Raising a lower bound with T1 and T2 operators, a few at a time: 8 electrons in 6 orbitals of the triplet [C]=NO

The triplet CHNO (SMILES [C]=NO). Bond lengths in Å: C–N 1.22; N–O 1.45. We keep 8 electrons in 6 localized ROHF/6-31G* orbitals of the triplet, and freeze the other 14. Filled in the mean field: 1 = p(O), 2 = s(C), 3 = π(C–N). Half filled: 4 = σ*(C–N–O), 5 = p(C). Empty: 6 = π*(C–N).

Let a_p and b_p remove an up and a down electron from orbital p, and E_pq = a_p†a_q + b_p†b_q. Then H = Σ h_pq E_pq + ½ Σ (pq|rs) (E_pq E_rs − δ_qr E_ps) is defined by these rounded integrals, with h_pq = h_qp and (pq|rs) = (qp|rs) = (rs|pq). Any others are set to zero. That can drop small repulsion integrals. With that and the rounding, this H is only a model of the active space. Energies are in millihartree.
h11 = −3048, h22 = −3163, h33 = −3424, h44 = −3249, h55 = −3024, h66 = −2968, h12 = −106, h13 = −3, h14 = −168, h15 = −77, h16 = 8, h23 = 9, h24 = −181, h25 = −87, h26 = 6, h34 = 6, h35 = 2, h36 = 97, h45 = −89, h46 = 4, h56 = 4
(11|11) = 687, (11|22) = 242, (11|33) = 326, (11|44) = 389, (11|55) = 292, (11|66) = 271, (22|22) = 577, (22|33) = 385, (22|44) = 359, (22|55) = 490, (22|66) = 507, (33|33) = 589, (33|44) = 503, (33|55) = 402, (33|66) = 485, (44|44) = 565, (44|55) = 363, (44|66) = 419, (55|55) = 538, (55|66) = 479, (66|66) = 551
(12|12) = 8, (14|14) = 60, (15|15) = 22, (23|23) = 22, (24|24) = 72, (25|25) = 74, (26|26) = 80, (34|34) = 27, (35|35) = 11, (36|36) = 121, (45|45) = 12, (46|46) = 19, (56|56) = 24
(11|12) = −15, (11|14) = −99, (11|15) = −66, (11|16) = 5, (11|24) = 52, (11|25) = 25, (11|36) = −50, (11|45) = −11, (11|46) = −4, (22|14) = 36, (22|15) = 38, (22|24) = −80, (22|25) = 17, (22|26) = 8, (22|34) = 4, (22|36) = 81, (22|45) = 13, (22|46) = 5, (33|12) = 26, (33|14) = 66, (33|15) = 21, (33|16) = −4, (33|24) = 63, (33|25) = 16, (33|26) = −5, (33|34) = −7, (33|36) = −92, (33|45) = 11, (44|12) = 24, (44|14) = 58, (44|16) = −4, (44|24) = 86, (44|25) = 13, (44|26) = −6, (44|34) = −9, (44|36) = −95, (44|46) = −10, (55|14) = 26, (55|15) = 35, (55|24) = −33, (55|25) = −22, (55|36) = 60, (55|45) = 19, (55|46) = 4, (66|12) = 8, (66|14) = 50, (66|15) = 34, (66|24) = −19, (66|36) = 35, (66|45) = 15
(12|14) = 16, (12|15) = 4, (12|24) = 14, (12|25) = 10, (12|36) = −14, (13|34) = 8, (13|46) = −4, (14|15) = 21, (14|24) = 14, (14|36) = −19, (14|45) = 6, (15|24) = −9, (15|36) = 12, (15|45) = 6, (16|34) = −4, (16|46) = 5, (23|26) = 34, (23|34) = 7, (23|46) = −12, (23|56) = −4, (24|25) = 4, (24|34) = −4, (24|36) = −66, (24|46) = −6, (25|36) = −7, (25|45) = −9, (26|34) = −12, (26|46) = −10, (26|56) = −13, (34|36) = 7, (34|46) = −13, (34|56) = 4, (35|56) = 11, (36|45) = 5, (36|46) = 8

E₀ is the lowest energy of this finite-basis H for N↑ = 5 up and N↓ = 3 down electrons. Write u_p = a_p†a_p and d_p = b_p†b_p for the occupations. ⟨H⟩ is linear in the moments, the expectation values of normal-ordered products, which make up the reduced density matrices (RDMs). As H is real, we can take the state to be real, so that a product and its adjoint have the same moment. Minimizing ⟨H⟩ over all values of the moments that meet a chosen set of necessary conditions is a semidefinite program, and gives a lower bound (the variational 2-RDM method, or bootstrap).

The N-representability conditions that we impose are:
- Sum rules: ⟨(N↑ − 5)X⟩ = ⟨(N↓ − 3)X⟩ = 0, where X is 1, a_p†a_q or b_p†b_q.
- The square O†O has ⟨O†O⟩ ≥ 0 for every real combination O of the operators in a chosen basis, so that their moment matrix ⟨A†B⟩ is positive semidefinite. It has a block for each way of changing N↑ and N↓: a†a (with b†b and 1), a†b, b†a, aa, ba, bb, a†a†, a†b†, b†b†, a, b, a† and b†. Complete blocks give the P (pair), Q (hole pair) and G (particle–hole) conditions.

For a cubic operator O, the three-body terms cancel in the anticommutator {O†, O} = O†O + OO†, which we take as its square. So ⟨{O†, O}⟩ ≥ 0 is one more condition on the same moments (Erdahl). Cubic operators in the basis get blocks of their own, with entries ⟨{A†, B}⟩. The blocks are a†aa (with b†ba), b†bb (with a†ba), a†bb and b†aa, which if complete give the T2 condition, and aaa, baa, bba and bbb, which give T1.

This H is small enough to diagonalize, so we do that first. To make a trial state, we take the main kets of the exact lowest state, and optimize and round their amplitudes. This trial state, which we don't normalize, gives an upper bound. In its kets, pq creates the singlet pair a_p†b_q† + a_q†b_p†, pp creates a_p†b_p†, and a lone p creates a_p†.
ψ = 500|11 22 33 4 5⟩ − 127|11 33 44 2 5⟩ − 98|11 36 44 2 5⟩ − 60|11 22 66 4 5⟩ + 55|11 22 36 4 5⟩ + 42|11 33 55 2 4⟩ − 41|11 26 44 3 5⟩ − 39|11 33 66 4 5⟩ − 37|11 22 44 3 5⟩ − 28|11 22 56 3 4⟩ + 26|11 22 44 3 6⟩ + 19|11 44 66 2 5⟩ + 18|11 36 55 2 4⟩ + 18|22 33 44 1 5⟩ − 14|11 22 34 5 6⟩ − 13|11 25 44 3 6⟩ − 12|11 22 33 4 6⟩ − 11|33 44 55 1 2⟩ + 9|11 33 66 2 4⟩ − 9|11 55 66 2 4⟩ + 8|11 22 55 3 4⟩ − 8|11 24 33 5 6⟩ + 8|11 26 55 3 4⟩ + 6|11 33 44 5 6⟩ − 5|11 22 44 5 6⟩ − 5|22 36 55 1 4⟩ + 4|11 22 66 3 5⟩ − 3|11 22 33 5 6⟩ + 3|11 33 44 2 6⟩ − 3|11 44 66 2 3⟩ + 3|11 44 66 3 5⟩ + 3|44 55 66 1 2⟩ + 2|11 22 55 4 6⟩ − 2|11 25 33 4 6⟩ + 2|11 26 33 4 5⟩ − 2|11 33 66 2 5⟩ + 2|15 22 44 3 6⟩ − 2|22 33 55 1 4⟩ − 2|22 36 44 1 5⟩ − 2|22 44 55 1 3⟩ + 2|22 55 66 1 4⟩ − 2|33 44 66 1 5⟩ − |11 44 55 3 6⟩ + |22 33 46 1 5⟩ + |22 33 66 1 5⟩
Its energy is U ≈ −15026.747, and its correlation energy, counted from its first ket, is 44. The orbitals hold 2.00, 1.88, 1.90, 1.11, 1.01 and 0.10 electrons. By the gap we mean U minus the lower bound, and by a gain or loss a rise or fall of the lower bound. We also use E₀ to judge our progress and decide when to stop.

We start with every linear and quadratic operator in the basis. The bound is then −15028.778.

At each step we look for single operators or small groups that would rule out the current minimizer, and shortlist them, mainly by cheap estimates that use ψ. We try each candidate by solving again, and keep the one that raises the bound most per operator. Those that we show or work through are picked afterwards: the winner, and a sample that favours large gains and violations. Choices are made before rounding, and ties or very near ties are broken arbitrarily. Gains, losses and computed bounds follow from the rounded gaps, so a very small gain or loss shows as zero. Moments, matrix entries, weights and other diagnostics are each rounded from unrounded values, so they can disagree in the last digits, or show as zero when small. Numbers are computed in floating point unless they are called proved. Proved bounds are rounded outwards, and the windows between them come from the printed numbers, as do percentages. By the minimizer we mean the optimal moments, taken near their analytic centre if they aren't unique.

The dual solution is a certificate: it writes ⟨H⟩ as the bound plus nonnegative terms, such as weighted squares. A term's slack is its value in ψ, so the slacks add up to the gap and show where the bound, or ψ, falls short. In a tight certificate, an operator's square can therefore have a large weight only if the operator nearly annihilates ψ. A certificate's split into squares isn't unique, so squares that we quote in different places can come from different splits.

Step 1. The gap is 2.031. We try 13 candidates, and show 7.
Slack in each block or other part of the certificate, leaving out any that rounds to zero: a†a 1.79, a†b 0.10, bb 0.03, a†b† 0.10, b†b† 0.01.
Terms with most slack, taking at most one from each block: the square of a3†a6 + 0.79 b3†b6 − 0.55 b2†b4 + 0.34 u5 + … with weight 226 has 1.5.
Gains from some candidates: a3†b3b2, a3†b6b2, a6†b3b2 and a6†b6b2 → 0.069; a3†b3b2, a3†b6b2 and a6†b6b2 → 0.058; b3b2a2, b4b3a2 and b6b3a3 → 0.035; b3b2a2, b6b3a6 and b6b4a6 → 0.024; b6b2a3, b3b2a6 and b6b2a6 → 0.222; b4b3a3, b6b4a3, b6b1a6 and b4b3a6 → 0.310; b4b3a3, b6b4a3 and b4b3a6 → 0.195.
A larger group can help where its members can't. So when progress is slow, we may also add many of a block's operators at once, and repeatedly drop those that the certificate needs least. Of the groups along the way that are small enough for one step (never over 14) and keep over 15% of the gain that the pruning starts with, we take the one that gains most per operator. Blocks that are hardly violated or lack fewer than four operators are left out. A dash means that the operators added gain too little to be worth pruning, or that pruning left no such group. In blocks a†aa, b†bb, a†bb and bba the pruning starts from only 64 of the missing operators.
block | lowest eigenvalue if complete | missing operators | gain from all | group left by pruning | its gain | per operator
a†aa | −0.0068 | 306 | 1.950 | u2a6, u3a6, u5a3, u6a3, d1a3, b2†b3a2, d2a3, b2†b4a6, d3a3, b3†b6a3, b3†b6a6, d4a3, b6†b3a3, d6a6 | 0.178 | 0.013
b†bb | −0.0052 | 306 | 1.969 | u2b3, u3b3, u3b6, a3†b6a6, u5b6, a6†b3a3, a6†b6a3, u6b6, d1b6, d2b6, d3b6, b4†b3b2, d4b6, d6b3 | 0.366 | 0.026
a†bb | −0.0052 | 90 | 1.343 | a2†b4b2, a2†b5b2, a3†b3b2, a3†b6b2, a3†b4b3, a3†b6b4, a5†b5b2, a5†b5b4, a6†b3b1, a6†b6b2, a6†b4b3, a6†b6b4 | 0.486 | 0.041
bba | −0.0052 | 90 | 1.477 | b6b3a2, b6b2a3, b3b2a6, b6b2a6, b6b4a6 | 0.518 | 0.104
bbb | −0.00051 | 20 | 0.041 | – | – | –
We keep b6b3a2, b6b2a3, b3b2a6, b6b2a6 and b6b4a6.

If a square averages to −v at the minimizer, forcing it up to zero should raise the bound by about kv²/2, where k is its stiffness. A new operator often gains more than that, since it allows other squares too. One extra solve gives the stiffness of every square: 1/k = gᵀ(∇²Φ)⁻¹g, where g is the gradient of that average with respect to the independent moments, and Φ = −μ Σ log det is the interior-point solver's barrier, summed over the blocks and scalar inequalities, at the central path's point with μ = gap/200.

Step 2. The gap is 1.513. We try 31 candidates, and show 10.
The minimizer has ⟨b3†b6⟩ = 0.062 (0.057 in ψ; coefficient 194 in ⟨H⟩, counting every term with this moment) and ⟨u6⟩ = 0.074 (0.069 in ψ). For A = b6b2a6, B = b3b2a6, C = b6b2a3 and D = b6b5a6,
⟨{A†, A}⟩ = 1 − ⟨u6⟩ − ⟨d2⟩ − ⟨d6⟩ + ⟨u6d2⟩ + ⟨u6d6⟩ + ⟨d2d6⟩ = 0.07943
⟨{A†, B}⟩ = −⟨b3†b6⟩ + ⟨u6b3†b6⟩ + ⟨d2b3†b6⟩ = −0.03796, ⟨{B†, B}⟩ = 1 − ⟨u6⟩ − ⟨d2⟩ − ⟨d3⟩ + ⟨u6d2⟩ + ⟨u6d3⟩ + ⟨d2d3⟩ = 0.02013
⟨{A†, C}⟩ = −⟨a3†a6⟩ + ⟨d2a3†a6⟩ + ⟨d6a3†a6⟩ = −0.05410, ⟨{B†, C}⟩ = ⟨a3†b6†b3a6⟩ = 0.02457, ⟨{C†, C}⟩ = 1 − ⟨u3⟩ − ⟨d2⟩ − ⟨d6⟩ + ⟨u3d2⟩ + ⟨u3d6⟩ + ⟨d2d6⟩ = 0.0394
⟨{A†, D}⟩ = −⟨b2†b5⟩ + ⟨u6b2†b5⟩ + ⟨d6b2†b5⟩ = −0.0775, ⟨{B†, D}⟩ = ⟨b2†b3†b6b5⟩ = 0.0133, ⟨{C†, D}⟩ = ⟨a3†b2†b5a6⟩ = 0.0249, ⟨{D†, D}⟩ = 1 − ⟨u6⟩ − ⟨d5⟩ − ⟨d6⟩ + ⟨u6d5⟩ + ⟨u6d6⟩ + ⟨d5d6⟩ = 0.90
So O = A + 0.9B + 0.8C + 0.05D has ⟨{O†, O}⟩ = −0.00087, against 0.0014 in ψ.
Adding b6b5a6 would give the enlarged matrix the lowest eigenvalue −0.00066, whose eigenvector's square has stiffness 170000, which suggests a gain of 0.037. It gains 0.064.
Other candidates:
add | lowest eigenvector of the enlarged matrix | eigenvalue −v | eigenvector's square in ψ | k | kv²/2 | gain
b5b2a2 | 0.8 b6b3a2 − 0.3 b6b2a3 − 0.3 b5b2a2 − 0.3 b6b2a6 + … | −0.00072 | 0.00024 | 160000 | 0.041 | 0.066
b4b3a3, b6b4a3 | 0.9 b6b4a3 + 0.4 b4b3a3 − 0.2 b6b2a3 − 0.1 b6b2a6 + … | −0.0016 | 0.0010 | 27000 | 0.035 | 0.147
b4b3a3, b6b4a3, b6b5a3 | 0.8 b6b4a3 + 0.5 b4b3a3 − 0.1 b6b2a6 + 0.1 b6b5a3 + … | −0.0021 | 0.00064 | 28000 | 0.062 | 0.200
b6b4a3 | 0.6 b6b2a3 + 0.5 b3b2a6 − 0.4 b6b4a3 − 0.4 b6b3a2 + … | −0.00088 | 0.00044 | 92000 | 0.036 | 0.078
b5b2a5 | 0.9 b5b2a5 − 0.3 b6b3a2 − 0.1 b6b2a6 − 0.1 b6b2a3 + … | −0.00028 | 0.00077 | 34000 | 0.001 | 0.007
b6b2a5 | 0.7 b6b2a3 + 0.5 b6b2a6 + 0.4 b3b2a6 + 0.07 b6b2a5 + … | −0.000073 | 0.00057 | 1400000 | 0.004 | 0.010
b4b3a5 | 0.7 b6b2a3 + 0.5 b6b2a6 + 0.5 b3b2a6 − 0.03 b4b3a5 + … | −0.000089 | 0.00057 | 1600000 | 0.006 | 0.014
b6b5a5 | 0.6 b6b2a3 + 0.5 b6b2a6 − 0.4 b6b3a2 + 0.2 b6b5a5 + … | −0.00021 | 0.00062 | 250000 | 0.006 | 0.017
b4b3a6 | 0.6 b6b3a2 − 0.5 b6b2a3 − 0.5 b3b2a6 − 0.3 b4b3a6 + … | −0.00074 | 0.00043 | 120000 | 0.033 | 0.066
We keep b6b4a3, which takes three electrons from π(C–N), σ*(C–N–O) and π*(C–N). Since b6b4a3 takes an electron from the nearly empty π*(C–N), and its adjoint puts an electron into the nearly full π(C–N), both nearly annihilate ψ, and its square averages to only 0.018 there. The new certificate has b6b4a3 in the square of b6b2a3 + 0.66 b3b2a6 + 0.55 b6b2a6 − 0.35 b6b4a3 + …, with weight 88, and its cross terms with b6b4a3 supply −34 of the coefficient −132 of ⟨a3†b4†b2a6⟩ in ⟨H⟩.

Step 3. The gap is 1.435. We try 32 candidates, and show 11.
Slack by part: a†a 1.05, a†b 0.11, bb 0.02, a†b† 0.11, b†b† 0.01, bba 0.14.
Terms with most slack: the square of a3†a6 + 0.86 b3†b6 − 0.78 b2†b4 + 0.55 d5 + … with weight 120 has 0.87.
(a) The minimizer has ⟨d4⟩ = 0.117 (0.113 in ψ) and ⟨d4b3†b6⟩ = 0.0212 (0.0182 in ψ; coefficient −164 in ⟨H⟩). For A = b6b4a3 and B = b4b3a3,
⟨{A†, A}⟩ = 1 − ⟨u3⟩ − ⟨d4⟩ − ⟨d6⟩ + ⟨u3d4⟩ + ⟨u3d6⟩ + ⟨d4d6⟩ = 0.0179
⟨{A†, B}⟩ = ⟨b3†b6⟩ − ⟨u3b3†b6⟩ − ⟨d4b3†b6⟩ = −0.0369, ⟨{B†, B}⟩ = 1 − ⟨u3⟩ − ⟨d3⟩ − ⟨d4⟩ + ⟨u3d3⟩ + ⟨u3d4⟩ + ⟨d3d4⟩ = 0.0697
So O = A + 0.5B has ⟨{O†, O}⟩ = −0.0016, against 0.0018 in ψ.
Adding b4b3a3 would give eigenvalue −0.0017 and stiffness 28000, so we expect 0.040. It gains 0.069.
(b) The minimizer has ⟨d4⟩ = 0.117 (0.113 in ψ) and ⟨d4b3†b6⟩ = 0.0212 (0.0182 in ψ; coefficient −164 in ⟨H⟩). For A = b6b4a3, B = b4b3a3, C = b4b3a6 and D = b6b1a6,
⟨{A†, A}⟩ = 1 − ⟨u3⟩ − ⟨d4⟩ − ⟨d6⟩ + ⟨u3d4⟩ + ⟨u3d6⟩ + ⟨d4d6⟩ = 0.0179
⟨{A†, B}⟩ = ⟨b3†b6⟩ − ⟨u3b3†b6⟩ − ⟨d4b3†b6⟩ = −0.0369, ⟨{B†, B}⟩ = 1 − ⟨u3⟩ − ⟨d3⟩ − ⟨d4⟩ + ⟨u3d3⟩ + ⟨u3d4⟩ + ⟨d3d4⟩ = 0.0697
⟨{A†, C}⟩ = −⟨a3†b6†b3a6⟩ = −0.0238, ⟨{B†, C}⟩ = −⟨a3†a6⟩ + ⟨d3a3†a6⟩ + ⟨d4a3†a6⟩ = 0.0500, ⟨{C†, C}⟩ = 1 − ⟨u6⟩ − ⟨d3⟩ − ⟨d4⟩ + ⟨u6d3⟩ + ⟨u6d4⟩ + ⟨d3d4⟩ = 0.037
⟨{A†, D}⟩ = ⟨a3†b4†b1a6⟩ = −0.0038, ⟨{B†, D}⟩ = 0, ⟨{C†, D}⟩ = ⟨b1†b6†b4b3⟩ = 0.003, ⟨{D†, D}⟩ = 1 − ⟨u6⟩ − ⟨d1⟩ − ⟨d6⟩ + ⟨u6d1⟩ + ⟨u6d6⟩ + ⟨d1d6⟩ = 0.023
So O = A + 0.9B − 0.5C + 0.2D has ⟨{O†, O}⟩ = −0.0052, against 0.0020 in ψ.
Adding b4b3a3, b6b1a6 and b4b3a6 would give eigenvalue −0.0026 and stiffness 37000, so we expect 0.13. They gain 0.183, and separately they gain 0.069, 0.001 and 0.035.
(c) The minimizer has ⟨u5d2⟩ = 0.875 (0.880 in ψ) and ⟨d5⟩ = 0.0149 (0.0121 in ψ). For A = b5b2a5 and B = b6b5a6,
⟨{A†, A}⟩ = 1 − ⟨u5⟩ − ⟨d2⟩ − ⟨d5⟩ + ⟨u5d2⟩ + ⟨u5d5⟩ + ⟨d2d5⟩ = −0.00012
⟨{A†, B}⟩ = −⟨a5†b2†b6a6⟩ = −0.020, ⟨{B†, B}⟩ = 1 − ⟨u6⟩ − ⟨d5⟩ − ⟨d6⟩ + ⟨u6d5⟩ + ⟨u6d6⟩ + ⟨d5d6⟩ = 0.90
So O = A + 0.02B has ⟨{O†, O}⟩ = −0.00056, against 0.00073 in ψ.
Adding b5b2a5 and b6b5a6 would give eigenvalue −0.0011 and stiffness 61000, so we expect 0.037. They gain 0.093, and separately they gain 0.042 and 0.019.
Gains from other candidates: b3b2a3 → 0.011; b3b2a5 → 0.062; b5b2a5, b5b4a5 and b6b5a6 → 0.102; b6b2a5 → 0.015; b4b3a5 → 0.035; b5b3a5 → 0.032; b4b3a6 → 0.035; b6b5a6 → 0.019.
We keep b4b3a3, which takes three electrons from π(C–N) and σ*(C–N–O).

Step 4. The gap is 1.366. We try 30 candidates, and show 4.
Gains from some candidates: b5b4a2 → 0.019; b3b1a3 → 0.054; b3b2a5 → 0.059; b4b3a6 → 0.031.
We again add many operators at once and prune them. In blocks a†aa, b†bb, a†bb and bba the pruning starts from only 64 of the missing operators.
block | lowest eigenvalue if complete | missing operators | gain from all | group left by pruning | its gain | per operator
a†aa | −0.0035 | 306 | 1.285 | – | – | –
b†bb | −0.0036 | 306 | 1.304 | u2b6, a3†b2a2, u3b3, u3b6, a3†b6a6, u5b6, a6†b3a3, a6†b6a3, u6b6, d1b3, d2b6, d3b6, d4b6, d6b3 | 0.097 | 0.0069
a†bb | −0.0025 | 90 | 0.770 | a2†b5b4, a3†b3b2, a3†b6b2, a3†b4b3, a3†b5b3, a3†b6b4, a5†b4b1, a5†b5b2, a5†b5b4, a6†b3b1, a6†b3b2, a6†b6b2, a6†b4b3, a6†b6b4 | 0.140 | 0.010
bba | −0.0031 | 83 | 0.812 | b3b1a3, b4b3a6 | 0.132 | 0.066
bbb | −0.00064 | 20 | 0.043 | – | – | –
We keep b3b1a3 and b4b3a6.

Step 5. The gap is 1.234. We try 30 candidates, and show 7.
The minimizer has ⟨d6⟩ = 0.0347 (0.0333 in ψ). For A = b6b3a2, B = b6b2a6, C = b6b3a5 and D = b4b3a6,
⟨{A†, A}⟩ = 1 − ⟨u2⟩ − ⟨d3⟩ − ⟨d6⟩ + ⟨u2d3⟩ + ⟨u2d6⟩ + ⟨d3d6⟩ = 0.00290
⟨{A†, B}⟩ = ⟨a2†b3†b2a6⟩ = −0.01330, ⟨{B†, B}⟩ = 1 − ⟨u6⟩ − ⟨d2⟩ − ⟨d6⟩ + ⟨u6d2⟩ + ⟨u6d6⟩ + ⟨d2d6⟩ = 0.0753
⟨{A†, C}⟩ = −⟨a2†a5⟩ + ⟨d3a2†a5⟩ + ⟨d6a2†a5⟩ = −0.00168, ⟨{B†, C}⟩ = ⟨a5†b3†b2a6⟩ = 0.0150, ⟨{C†, C}⟩ = 1 − ⟨u5⟩ − ⟨d3⟩ − ⟨d6⟩ + ⟨u5d3⟩ + ⟨u5d6⟩ + ⟨d3d6⟩ = 0.0101
⟨{A†, D}⟩ = ⟨a2†b6†b4a6⟩ = 0.00269, ⟨{B†, D}⟩ = ⟨b2†b6†b4b3⟩ = 0.0096, ⟨{C†, D}⟩ = ⟨a5†b6†b4a6⟩ = −0.0018, ⟨{D†, D}⟩ = 1 − ⟨u6⟩ − ⟨d3⟩ − ⟨d4⟩ + ⟨u6d3⟩ + ⟨u6d4⟩ + ⟨d3d4⟩ = 0.037
So O = A + 0.23B − 0.2C − 0.14D has ⟨{O†, O}⟩ = −0.00029, against 0.00018 in ψ.
Adding b6b3a5 would give eigenvalue −0.00048 and stiffness 290000, so we expect 0.033. It gains 0.063.
Other candidates:
add | eigenvector | −v | in ψ | k | kv²/2 | gain
b5b4a2 | 0.6 b6b4a3 + 0.6 b4b3a3 − 0.3 b4b3a6 − 0.2 b5b4a2 + … | −0.00039 | 0.00043 | 310000 | 0.024 | 0.031
b3b2a3, b6b5a3, b4b2a4 | 0.8 b6b4a3 − 0.4 b4b3a6 − 0.3 b6b2a6 + 0.2 b6b5a3 + … | −0.0012 | 0.00057 | 93000 | 0.067 | 0.124
b6b5a3 | 0.7 b6b4a3 + 0.6 b4b3a3 − 0.2 b4b3a6 + 0.2 b6b5a3 + … | −0.00072 | 0.00053 | 160000 | 0.041 | 0.063
b4b3a4 | 0.7 b4b3a3 − 0.5 b4b3a6 + 0.4 b6b4a3 + 0.07 b4b3a4 + … | −0.00036 | 0.00084 | 310000 | 0.020 | 0.037
b3b2a5 | 0.7 b3b2a6 + 0.5 b6b2a3 + 0.4 b6b2a6 + 0.03 b3b2a5 + … | −0.00046 | 0.00057 | 180000 | 0.019 | 0.054
b6b5a6 | 0.6 b4b3a3 + 0.4 b6b4a3 − 0.4 b6b2a6 − 0.06 b6b5a6 + … | −0.00053 | 0.00083 | 90000 | 0.013 | 0.030
We keep b6b3a5, which takes three electrons from π(C–N), p(C) and π*(C–N). Since b6b3a5 takes an electron from the nearly empty π*(C–N), and its adjoint puts an electron into the nearly full π(C–N), both nearly annihilate ψ, and its square averages to only 0.011 there. The new certificate has b6b3a5 in the square of b6b3a2 − 0.51 b4b3a3 − 0.43 b6b4a3 − 0.29 b3b2a6 − 0.23 b6b3a5 + …, with weight 127, and its cross terms with b6b3a5 supply −17 of the coefficient −26 of ⟨a5†b6†b2a6⟩ in ⟨H⟩.

Step 6. The gap is 1.171. We try 30 candidates, and show 9.
The minimizer has ⟨d6⟩ = 0.0346 (0.0333 in ψ). For A = b6b3a2, B = b6b3a5, C = b6b4a6 and D = b6b5a6,
⟨{A†, A}⟩ = 1 − ⟨u2⟩ − ⟨d3⟩ − ⟨d6⟩ + ⟨u2d3⟩ + ⟨u2d6⟩ + ⟨d3d6⟩ = 0.003063
⟨{A†, B}⟩ = −⟨a2†a5⟩ + ⟨d3a2†a5⟩ + ⟨d6a2†a5⟩ = −0.00212, ⟨{B†, B}⟩ = 1 − ⟨u5⟩ − ⟨d3⟩ − ⟨d6⟩ + ⟨u5d3⟩ + ⟨u5d6⟩ + ⟨d3d6⟩ = 0.0104
⟨{A†, C}⟩ = ⟨a2†b3†b4a6⟩ = 0.04720, ⟨{B†, C}⟩ = ⟨a5†b3†b4a6⟩ = −0.0409, ⟨{C†, C}⟩ = 1 − ⟨u6⟩ − ⟨d4⟩ − ⟨d6⟩ + ⟨u6d4⟩ + ⟨u6d6⟩ + ⟨d4d6⟩ = 0.853
⟨{A†, D}⟩ = ⟨a2†b3†b5a6⟩ = 0.0150, ⟨{B†, D}⟩ = ⟨a5†b3†b5a6⟩ = −0.0553, ⟨{C†, D}⟩ = −⟨b4†b5⟩ + ⟨u6b4†b5⟩ + ⟨d6b4†b5⟩ = −0.019, ⟨{D†, D}⟩ = 1 − ⟨u6⟩ − ⟨d5⟩ − ⟨d6⟩ + ⟨u6d5⟩ + ⟨u6d6⟩ + ⟨d5d6⟩ = 0.906
So O = A − 0.23B − 0.07C − 0.03D has ⟨{O†, O}⟩ = −0.000084, against 0.000088 in ψ.
Adding b6b5a6 would give eigenvalue −0.00031 and stiffness 140000, so we expect 0.007. It gains 0.014.
Other candidates:
add | eigenvector | −v | in ψ | k | kv²/2 | gain
b6b5a3 | 0.7 b6b4a3 + 0.6 b4b3a3 − 0.3 b4b3a6 + 0.2 b6b5a3 + … | −0.00060 | 0.00042 | 180000 | 0.032 | 0.046
b4b2a4 | 0.6 b4b3a3 + 0.5 b6b4a3 − 0.5 b4b3a6 − 0.1 b4b2a4 + … | −0.00011 | 0.00067 | 920000 | 0.006 | 0.012
b6b2a4 | 0.6 b6b2a3 + 0.5 b4b3a3 + 0.4 b3b2a6 + 0.1 b6b2a4 + … | −0.00018 | 0.00071 | 1100000 | 0.018 | 0.026
b6b5a4 | 0.6 b4b3a3 + 0.6 b6b4a3 − 0.3 b4b3a6 + 0.2 b6b5a4 + … | −0.00011 | 0.00082 | 760000 | 0.005 | 0.008
b3b2a5 | 0.7 b3b2a6 + 0.5 b6b2a3 + 0.3 b6b2a6 + 0.03 b3b2a5 + … | −0.00056 | 0.00060 | 130000 | 0.020 | 0.064
b6b4a5 | 0.7 b3b2a6 + 0.6 b6b2a3 + 0.4 b6b2a6 + 0.2 b6b4a5 + … | −0.00043 | 0.00056 | 210000 | 0.019 | 0.051
b4b2a6 | 0.5 b6b2a3 + 0.5 b3b2a6 − 0.5 b6b3a2 − 0.1 b4b2a6 + … | −0.00011 | 0.00057 | 690000 | 0.004 | 0.016
b5b3a6 | 0.6 b4b3a3 + 0.5 b6b4a3 − 0.4 b4b3a6 − 0.2 b5b3a6 + … | −0.00038 | 0.00043 | 350000 | 0.025 | 0.030
We keep b3b2a5, which takes three electrons from s(C), π(C–N) and p(C).

Step 7. The gap is 1.107. We try 30 candidates, and show 10.
The off-diagonal moments that lower the minimizer's energy most, relative to ψ, are ⟨b1†b5⟩ = 0.005 (0.000 in ψ; coefficient −154 in ⟨H⟩), ⟨a3†b3†b6a6⟩ = −0.1144 (−0.1116 in ψ; coefficient 242 in ⟨H⟩) and ⟨u1b1†b5⟩ = 0.005 (0.000 in ψ; coefficient −132 in ⟨H⟩).
add | eigenvector | −v | in ψ | k | kv²/2 | gain
b3b2a2 | 0.5 b6b4a3 + 0.5 b4b3a3 − 0.4 b6b2a3 − 0.01 b3b2a2 + … | −0.000066 | 0.00036 | 2100000 | 0.005 | 0.010
b5b4a2 | 0.6 b6b4a3 + 0.6 b4b3a3 − 0.3 b4b3a6 − 0.2 b5b4a2 + … | −0.00032 | 0.00043 | 380000 | 0.019 | 0.029
b6b5a3 | 0.7 b6b4a3 + 0.6 b4b3a3 − 0.3 b4b3a6 + 0.1 b6b5a3 + … | −0.00050 | 0.00038 | 200000 | 0.025 | 0.037
b4b2a4 | 0.6 b4b3a3 − 0.5 b4b3a6 + 0.5 b6b4a3 − 0.1 b4b2a4 + … | −0.00014 | 0.00065 | 760000 | 0.007 | 0.014
b4b3a4 | 0.7 b4b3a3 − 0.5 b4b3a6 + 0.3 b6b4a3 + 0.08 b4b3a4 + … | −0.00050 | 0.00071 | 200000 | 0.025 | 0.055
b6b3a4 | 0.5 b6b2a3 − 0.5 b6b4a3 − 0.4 b6b3a2 + 0.1 b6b3a4 + … | −0.000064 | 0.00039 | 1100000 | 0.002 | 0.008
b5b4a5 | 0.6 b4b3a3 + 0.5 b6b4a3 − 0.5 b4b3a6 + 0.2 b5b4a5 + … | −0.000074 | 0.00057 | 1100000 | 0.003 | 0.007
b6b4a5 | 0.6 b6b2a3 + 0.4 b3b2a6 − 0.4 b6b4a3 + 0.06 b6b4a5 + … | −0.000024 | 0.00027 | 2300000 | 0.001 | 0.003
b3b1a6 | 0.6 b4b3a3 + 0.5 b6b4a3 − 0.5 b4b3a6 + 0.04 b3b1a6 + … | −0.000063 | 0.00080 | 1300000 | 0.003 | 0.007
b5b3a6 | 0.6 b4b3a3 + 0.5 b6b4a3 − 0.4 b4b3a6 − 0.2 b5b3a6 + … | −0.00035 | 0.00041 | 360000 | 0.022 | 0.030
We keep b4b3a4, which takes three electrons from π(C–N) and σ*(C–N–O).

Step 8. The gap is 1.052. We try 29 candidates, and show 4.
Gains from some candidates: b6b5a3 → 0.046; b5b4a5 → 0.007; b3b1a6 → 0.009; b5b3a6 → 0.034.
We again add many operators at once and prune them. In blocks a†aa, b†bb, a†bb and bba the pruning starts from only 64 of the missing operators.
block | lowest eigenvalue if complete | missing operators | gain from all | group left by pruning | its gain | per operator
a†aa | −0.0027 | 306 | 0.971 | – | – | –
b†bb | −0.0027 | 306 | 0.990 | u2b6, a3†b2a2, u3b3, u3b6, a3†b6a6, u5b6, a6†b3a3, a6†b6a3, d1b3, d1b6, d2b6, b2†b6b4, d3b6, d6b3 | 0.054 | 0.0039
a†bb | −0.0019 | 90 | 0.591 | – | – | –
bba | −0.0017 | 78 | 0.498 | b5b4a2, b3b2a3, b3b1a6, b5b3a6, b6b5a6 | 0.099 | 0.020
bbb | −0.00058 | 20 | 0.054 | – | – | –
We keep b6b5a3, which takes three electrons from π(C–N), p(C) and π*(C–N).

Step 9. The gap is 1.006. We try 42 candidates, and show 9.
Terms with most slack: the square of a3†a6 + 0.97 b3†b6 + 0.81 d5 − 0.79 b2†b4 + … with weight 60 has 0.46; the square of b4b3a3 + b6b2a3 + 0.9 b3b2a6 − 0.84 b6b3a2 + … with weight 67 has 0.11.
add | eigenvector | −v | in ψ | k | kv²/2 | gain
b5b4a2 | 0.5 b4b3a3 + 0.5 b6b3a2 + 0.4 b6b4a3 − 0.2 b5b4a2 + … | −0.000070 | 0.00029 | 390000 | 0.001 | 0.004
b6b4a2 | 0.6 b6b3a2 + 0.5 b6b2a3 + 0.4 b6b2a6 + 0.05 b6b4a2 + … | −0.000033 | 0.00015 | 1800000 | 0.001 | 0.003
b3b2a3 | 0.8 b6b4a3 − 0.4 b4b3a6 − 0.2 b6b2a6 − 0.2 b3b2a3 + … | −0.00036 | 0.00041 | 130000 | 0.008 | 0.022
b4b2a3, b4b2a6, b5b3a6 | 0.6 b4b3a3 − 0.5 b4b3a6 + 0.3 b6b2a3 − 0.3 b5b3a6 + … | −0.00036 | 0.00039 | 55000 | 0.004 | 0.021
b4b2a3, b5b3a6 | 0.6 b4b3a3 − 0.5 b4b3a6 + 0.4 b6b2a3 + 0.3 b3b2a6 + … | −0.00031 | 0.00043 | 100000 | 0.005 | 0.021
b3b2a4 | 0.7 b6b2a3 + 0.4 b4b3a3 + 0.4 b3b2a6 + 0.017 b3b2a4 + … | −0.000067 | 0.00036 | 3000000 | 0.007 | 0.011
b6b2a4 | 0.7 b6b2a3 + 0.5 b3b2a6 + 0.3 b6b2a6 + 0.08 b6b2a4 + … | −0.00010 | 0.00034 | 2200000 | 0.011 | 0.017
b5b2a6, b5b3a6 | 0.5 b6b2a3 + 0.4 b3b2a6 − 0.4 b5b3a6 + 0.4 b4b3a3 + … | −0.00033 | 0.00039 | 51000 | 0.003 | 0.015
b6b5a6 | 0.7 b6b3a2 + 0.6 b6b2a3 + 0.4 b3b2a6 − 0.03 b6b5a6 + … | −0.000061 | 0.00023 | 490000 | 0.001 | 0.003
We keep b3b2a3, which takes three electrons from s(C) and π(C–N). The new certificate has b3b2a3 in the square of b6b4a3 − 0.7 b4b3a6 + 0.66 b4b3a3 − 0.11 b3b2a3 + …, with weight 95, and its cross terms with b3b2a3 supply −21 of the coefficient −108 of ⟨b2†b3†b6b4⟩ in ⟨H⟩.

Step 10. The gap is 0.984. We try 44 candidates, and show 7.
add | eigenvector | −v | in ψ | k | kv²/2 | gain
b5b3a2 | 0.6 b4b3a6 − 0.5 b4b3a3 − 0.5 b6b4a3 − 0.1 b5b3a2 + … | −0.00013 | 0.00030 | 760000 | 0.006 | 0.019
b6b5a2, b5b2a6, b5b3a6 | 0.5 b5b3a6 + 0.4 b4b3a6 − 0.4 b6b2a3 − 0.3 b4b3a3 + … | −0.00050 | 0.00027 | 35000 | 0.004 | 0.029
b4b2a3, b5b2a6, b5b3a6 | 0.5 b4b3a3 − 0.4 b5b3a6 − 0.4 b4b3a6 + 0.4 b3b2a6 + … | −0.00052 | 0.00040 | 43000 | 0.006 | 0.036
b3b1a6 | 0.6 b6b4a3 − 0.5 b4b3a6 + 0.4 b4b3a3 + 0.06 b3b1a6 + … | −0.00012 | 0.00037 | 1300000 | 0.009 | 0.017
b4b2a6, b5b2a6 | 0.5 b6b4a3 − 0.5 b4b3a6 − 0.4 b6b2a3 − 0.4 b3b2a6 + … | −0.00020 | 0.00035 | 200000 | 0.004 | 0.023
b5b3a6 | 0.7 b4b3a6 − 0.5 b6b4a3 − 0.4 b4b3a3 + 0.2 b5b3a6 + … | −0.00029 | 0.00035 | 130000 | 0.005 | 0.020
b3b2b1, b4b3b2, b5b3b2 | b4b3b2 + 0.2 b5b3b2 + 0.03 b3b2b1 | −0.00017 | 0.00013 | 77000 | 0.001 | 0.002
We keep b5b3a6, which takes three electrons from π(C–N), p(C) and π*(C–N).

Step 11. The gap is 0.964. We try 47 candidates, and show 9.
add | eigenvector | −v | in ψ | k | kv²/2 | gain
b3b2a2 | 0.6 b6b4a3 − 0.5 b4b3a6 − 0.4 b6b2a6 − 0.011 b3b2a2 + … | −0.000079 | 0.00031 | 1600000 | 0.005 | 0.014
b4b2a2 | 0.5 b6b4a3 − 0.5 b6b3a2 − 0.4 b6b2a6 − 0.1 b4b2a2 + … | −0.000058 | 0.00029 | 930000 | 0.002 | 0.007
b5b2a2 | 0.6 b6b4a3 − 0.5 b6b2a6 − 0.4 b4b3a6 − 0.2 b5b2a2 + … | −0.000041 | 0.00039 | 730000 | 0.001 | 0.004
b4b1a3, b4b2a3, b6b3a3 | 0.6 b4b3a3 + 0.5 b3b2a6 + 0.5 b6b2a3 + 0.3 b4b2a3 + … | −0.00022 | 0.00051 | 150000 | 0.004 | 0.015
b4b2a3, b5b2a6 | 0.5 b3b2a6 + 0.4 b4b3a3 + 0.4 b6b2a3 + 0.3 b6b2a6 + … | −0.00025 | 0.00049 | 100000 | 0.003 | 0.016
b6b4a4 | 0.7 b6b2a3 + 0.5 b3b2a6 + 0.4 b6b2a6 + 0.08 b6b4a4 + … | −0.000055 | 0.00033 | 2800000 | 0.004 | 0.009
b3b1a6 | 0.6 b6b4a3 − 0.6 b4b3a6 + 0.3 b4b3a3 + 0.07 b3b1a6 + … | −0.00015 | 0.00032 | 930000 | 0.010 | 0.023
b5b4a6 | 0.5 b6b2a3 − 0.4 b5b3a6 + 0.4 b3b2a6 − 0.04 b5b4a6 + … | −0.00014 | 0.00028 | 130000 | 0.001 | 0.007
b6b2b1, b6b5b1, b6b5b4 | b6b5b1 − 0.2 b6b2b1 − 0.04 b6b5b4 | −0.00020 | 0.00014 | 89000 | 0.002 | 0.004
We keep b3b1a6, which takes three electrons from p(O), π(C–N) and π*(C–N).

Step 12. The gap is 0.941. We try 47 candidates, and show 10.
add | eigenvector | −v | in ψ | k | kv²/2 | gain
b3b2a2 | 0.6 b6b4a3 − 0.5 b4b3a6 − 0.4 b6b2a6 − 0.011 b3b2a2 + … | −0.000079 | 0.00031 | 1500000 | 0.005 | 0.014
b6b2a2 | 0.6 b6b4a3 − 0.5 b3b2a6 − 0.4 b6b2a6 − 0.1 b6b2a2 + … | −0.000075 | 0.00044 | 350000 | 0.001 | 0.006
b6b5a2 | 0.5 b6b4a3 − 0.5 b6b2a3 − 0.5 b6b2a6 − 0.1 b6b5a2 + … | −0.000032 | 0.00034 | 1600000 | 0.001 | 0.004
b4b2a3 | 0.6 b4b3a3 + 0.5 b3b2a6 + 0.4 b6b2a3 + 0.2 b4b2a3 + … | −0.00014 | 0.00053 | 190000 | 0.002 | 0.008
b4b2a4 | 0.5 b6b2a3 − 0.5 b6b4a3 + 0.4 b3b2a6 + 0.1 b4b2a4 + … | −0.000086 | 0.00038 | 1100000 | 0.004 | 0.013
b6b2a4 | 0.7 b6b2a3 + 0.5 b3b2a6 + 0.4 b6b2a6 + 0.08 b6b2a4 + … | −0.000077 | 0.00033 | 1800000 | 0.005 | 0.011
b6b3a4 | 0.6 b6b4a3 − 0.4 b4b3a6 − 0.4 b6b2a3 − 0.2 b6b3a4 + … | −0.00012 | 0.00043 | 580000 | 0.004 | 0.015
b4b2a6, b5b2a6, b6b3a6 | 0.5 b4b2a6 + 0.4 b6b2a6 − 0.4 b6b3a6 + 0.3 b6b2a3 + … | −0.00042 | 0.00027 | 53000 | 0.005 | 0.019
b5b4a6 | 0.5 b6b2a3 − 0.4 b6b4a3 − 0.4 b5b3a6 − 0.04 b5b4a6 + … | −0.00012 | 0.00029 | 140000 | 0.001 | 0.005
b6b2b1, b6b5b1, b6b5b4 | b6b5b1 − 0.2 b6b2b1 − 0.04 b6b5b4 | −0.00024 | 0.00014 | 94000 | 0.003 | 0.006
We keep b6b3a4, which takes three electrons from π(C–N), σ*(C–N–O) and π*(C–N).

Step 13. The gap is 0.926. We try 48 candidates, and show 9.
add | eigenvector | −v | in ψ | k | kv²/2 | gain
b3b2a2 | 0.6 b6b4a3 − 0.5 b4b3a6 − 0.4 b6b2a6 − 0.011 b3b2a2 + … | −0.000084 | 0.00033 | 1400000 | 0.005 | 0.015
b4b2a2, b6b3a6 | 0.5 b6b4a3 − 0.4 b6b2a6 + 0.4 b6b3a6 − 0.4 b4b2a2 + … | −0.00037 | 0.00047 | 67000 | 0.005 | 0.016
b6b2a2, b4b3a2, b6b3a6 | 0.6 b6b3a6 + 0.4 b6b4a3 − 0.4 b6b2a6 − 0.3 b4b3a6 + … | −0.00056 | 0.00024 | 53000 | 0.008 | 0.028
b5b3a2 | 0.5 b4b3a6 − 0.5 b6b4a3 − 0.4 b4b3a3 − 0.1 b5b3a2 + … | −0.000078 | 0.00030 | 1400000 | 0.004 | 0.013
b6b5a2 | 0.5 b6b4a3 − 0.5 b6b2a3 − 0.5 b6b2a6 − 0.1 b6b5a2 + … | −0.000034 | 0.00037 | 1400000 | 0.001 | 0.004
b6b1a4 | 0.4 b4b3a3 + 0.4 b3b2a6 − 0.4 b6b3a2 − 0.022 b6b1a4 + … | −0.000015 | 0.00033 | 4100000 | <0.001 | 0.003
b6b2a4 | 0.7 b6b2a3 + 0.5 b3b2a6 + 0.4 b6b2a6 + 0.08 b6b2a4 + … | −0.000078 | 0.00035 | 1700000 | 0.005 | 0.012
b6b1a6 | 0.5 b6b4a3 − 0.5 b6b2a3 − 0.4 b3b2a6 − 0.08 b6b1a6 + … | −0.000028 | 0.00036 | 2300000 | 0.001 | 0.004
b6b2b1, b6b5b1, b6b5b4 | b6b5b1 − 0.2 b6b2b1 − 0.04 b6b5b4 | −0.00024 | 0.00014 | 95000 | 0.003 | 0.006
We keep b3b2a2, which takes three electrons from s(C) and π(C–N).

Step 14. The gap is 0.911. We try 40 candidates, and show 7.
add | eigenvector | −v | in ψ | k | kv²/2 | gain
b4b2a3 | 0.6 b4b3a3 + 0.5 b3b2a6 + 0.4 b6b2a3 + 0.2 b4b2a3 + … | −0.00012 | 0.00050 | 240000 | 0.002 | 0.007
b6b2a4 | 0.7 b6b2a3 + 0.5 b3b2a6 + 0.4 b6b2a6 + 0.08 b6b2a4 + … | −0.000078 | 0.00033 | 1800000 | 0.005 | 0.011
b5b1a6 | 0.7 b6b2a3 + 0.5 b6b2a6 + 0.4 b3b2a6 − 0.06 b5b1a6 + … | −0.000018 | 0.00024 | 2600000 | <0.001 | 0.002
b4b2a6, b5b2a6 | 0.7 b4b2a6 + 0.3 b4b3a3 + 0.3 b3b2a6 + 0.3 b6b2a3 + … | −0.00041 | 0.00027 | 32000 | 0.003 | 0.012
b5b2a6 | 0.6 b6b2a3 + 0.5 b3b2a6 + 0.4 b6b2a6 + 0.08 b5b2a6 + … | −0.00010 | 0.00035 | 250000 | 0.001 | 0.006
b6b3a6 | 0.7 b6b3a6 + 0.4 b6b4a3 − 0.3 b6b2a6 − 0.3 b4b3a6 + … | −0.00059 | 0.00020 | 47000 | 0.008 | 0.015
b6b2b1, b6b5b1, b5b3b2 | 0.9 b6b5b1 + 0.3 b5b3b2 − 0.2 b6b2b1 | −0.00024 | 0.00013 | 100000 | 0.003 | 0.006
We keep b6b3a6, which takes three electrons from π(C–N) and π*(C–N).

At step 12 we also tried adding many operators at once and pruning them, but got no better small group. With 19 operators added, the bound is −15027.643 and the gap is 0.896. We stop here, after trying two more steps and undoing them, because they gain little per operator. The first one's best candidate, b6b2a4, would gain only 0.010. Adding many operators at once and pruning them gives no better small group.

To judge what completing one block would gain, we can add up kv²/2 over the negative eigenvectors that it would have at the last minimizer:
block | lowest eigenvalue | Σ kv²/2 | gain
a†aa | −0.0026 | 1.2 | 0.815
b†bb | −0.0023 | 1.6 | 0.835
a†bb | −0.0019 | 0.30 | 0.517
b†aa | 0.0002 | 0 | 0.000
aaa | 0.0037 | 0 | 0.000
baa | 0.0001 | 0 | 0.000
bba | −0.0012 | 0.19 | 0.342
bbb | −0.00060 | 0.050 | 0.065
Completing every cubic block would leave a gap of 0.047.

To see which of the first 13 choices still matter, we take each out of the final basis in turn:
operators | gain when added | loss if removed now
b6b3a2, b6b2a3, b3b2a6, b6b2a6, b6b4a6 | 0.518 | 0.572
b6b4a3 | 0.078 | 0.257
b4b3a3 | 0.069 | 0.245
b3b1a3, b4b3a6 | 0.132 | 0.263
b6b3a5 | 0.063 | 0.057
b3b2a5 | 0.064 | 0.037
b4b3a4 | 0.055 | 0.078
b6b5a3 | 0.046 | 0.037
b3b2a3 | 0.022 | 0.055
b5b3a6 | 0.020 | 0.032
b3b1a6 | 0.023 | 0.024
b6b3a4 | 0.015 | 0.017
b3b2a2 | 0.015 | 0.029

The sum-of-squares certificate for the conditions that we chose, rounded to rational numbers and verified in exact arithmetic, proves E₀ ≥ −15027.644. These are some of its main squares:
weight | operator | slack
320 | a2†b2† + 0.43 a3†b3† + 0.21 a5†b5† − 0.15 a2†b4† + … | 0.01
264 | a3†b6 − 0.21 a2†b4 + 0.15 a6†b6 − 0.14 a6†b3 + … | 0.02
56 | b4†b5 − 0.91 b2†b4 + 0.68 a3†a6 − 0.64 b1†b4 + … | 0.19
176 | b6b3a2 − 0.25 b3b2a6 − 0.24 b6b3a5 + 0.23 b6b2a6 + … | 0.02
110 | b6b4a3 − 0.81 b4b3a6 + 0.61 b4b3a3 − 0.44 b6b2a6 + … | 0.08
92 | b6b2a3 + 0.72 b3b2a6 + 0.52 b6b2a6 − 0.24 b4b3a6 + … | 0.05
To see why a3†b6 and a6†b3 go together, note that a3†b6|11 22 66 4 5⟩ = −a6†b3|11 22 33 4 5⟩. These kets have amplitudes −60 and 500 in ψ, so they cancel in a3†b6 − 0.12 a6†b3. Its square averages to 0.00014 in ψ, against 0.014 for a3†b6 alone.

With the trial state, we have proved −15027.644 ≤ E₀ ≤ −15026.747, a window of 0.897, or 2.0% of ψ's correlation energy. Our earlier diagonalization gave E₀ ≈ −15026.793, so the lower bound is off by 0.851 and the upper by 0.046.